A sum of squares for the extended Hubbard model on a single bond

The operator cᵢσ removes an electron of spin σ, with nᵢσ = c†ᵢσcᵢσ and nᵢ = nᵢ↑ + nᵢ↓. Summing over both spins, over all sites and over the bond 1–2, H = −Σ t(c†ᵢσcⱼσ + h.c.) + Σ U nᵢ↑nᵢ↓ + Σ V nᵢnⱼ. There are N particles. Enclose the lowest eigenvalue E₀ for
  t = 1; U = 6; V = 2; N = 2

Bounds are rounded outwards (lower ones down, upper ones up). Unless stated otherwise, percentages come from the rounded numbers as printed.

The aim is to write the energy as a constant plus squares A†A, whose means cannot be negative. H is unchanged by complex conjugation, ↑ ↔ ↓ and the site permutation (1 2). Average the ground state over the group that these generate, and write ≃ between operators that then have equal means. Then H ≃ −4c†₁↑c₂↑ + 12n₁↑n₁↓ + 4n₁↑n₂↑ + 4n₁↑n₂↓. Take
  A₁ = 7c†₂↑ − 7n₁↑c†₂↑ − 9n₁↓c†₂↑ − 4n₂↑c†₁↑ − n₂↓c†₂↑
    A₁†A₁ = 49 − 49n₁↑ − 45n₁↓ − 33n₂↑ − 13n₂↓ + 126n₁↑n₁↓ + 33n₁↑n₂↑ + 14n₁↑n₂↓ + 45n₁↓n₂↑ + 18n₁↓n₂↓ + 13n₂↑n₂↓ − 126n₁↑n₁↓n₂↑ − 14n₁↑n₂↑n₂↓ − 18n₁↓n₂↑n₂↓ − (36n₁↓c†₁↑c₂↑ + 4n₂↓c†₁↑c₂↑ + h.c.) ≃ 49 − 140n₁↑ + 139n₁↑n₁↓ + 51n₁↑n₂↑ + 59n₁↑n₂↓ − 80n₁↑c†₁↓c₂↓ − 158n₁↑n₁↓n₂↑
  A₂ = 2c†₁↓c†₂↑ − 5c†₂↑c†₂↓ (a Q condition, as squares of pairs c†c† are called)
    A₂†A₂ = 29 − 4n₁↓ − 29n₂↑ − 25n₂↓ + 4n₁↓n₂↑ + 25n₂↑n₂↓ − (10c†₁↓c₂↓ − 10n₂↑c†₁↓c₂↓ + h.c.) ≃ 29 − 58n₁↑ − 20c†₁↑c₂↑ + 25n₁↑n₁↓ + 4n₁↑n₂↓ + 20n₁↑c†₁↓c₂↓
  (Σn − 2) ≃ −2 + 4n₁↑, whose mean is 0
Let W = A₁†A₁ + 4A₂†A₂ + 93(Σn − 2), and compare it with the energy term by term:
operator | coefficient in W | in 20H
c†₁↑c₂↑ | 4·(−20) = −80 | −80
n₁↑n₁↓ | 139 + 4·25 = 239 | 240
n₁↑n₂↑ | 51 | 80
n₁↑n₂↓ | 59 + 4·4 = 75 | 80
n₁↑ | −140 + 4·(−58) + 93·4 = 0 | 0
n₁↑c†₁↓c₂↓ | −80 + 4·20 = 0 | 0
n₁↑n₁↓n₂↑ | −158 | 0
1 | 49 + 4·29 + 93·(−2) = −21 | 0
So 20H ≃ W + 21 + n₁↑n₁↓ + 29n₁↑n₂↑ + 5n₁↑n₂↓ + 158n₁↑n₁↓n₂↑. As ⟨W⟩ ≥ 0 and products of n's have means in [0, 1] and the other terms in [−½, ½], E₀ ≥ 1.05.

For an upper bound, take the state (unnormalized; a ket lists its sites' occupations 0, ↑, ↓ or 2, and its own creation operators stand in the order of those sites, ↑ before ↓):
  2|20⟩ + 5|↑↓⟩ − 5|↓↑⟩ + 2|02⟩ on sites 1 and 2, with ⟨c†₁↑c₂↑⟩ = ⟨c†₁↓c₂↓⟩ = 10/29, ⟨n₁↑n₁↓⟩ = ⟨n₂↑n₂↓⟩ = 2/29, ⟨n₁↑n₂↑⟩ = ⟨n₁↓n₂↓⟩ = 0, ⟨n₁↑n₂↓⟩ = ⟨n₁↓n₂↑⟩ = 25/58
This gives −4·(10/29) = −40/29 from the hopping and 12·(2/29) + 4·(25/58) = 74/29 from the interaction. So ⟨H⟩ = 34/29 ≤ 1.1725.

Hence 1.05 ≤ E₀ ≤ 1.1725, a gap of 8.9% of the energy that the trial state gains by hopping (1.379). Numerically (uncertified) E₀ ≈ 1.1716, so the lower bound has over 99% of the slack. Of the unrounded lower bound's slack in the ground state, in shares rounded to add up, the squares in turn hold 9%, under 1%, and the leftover terms 91%.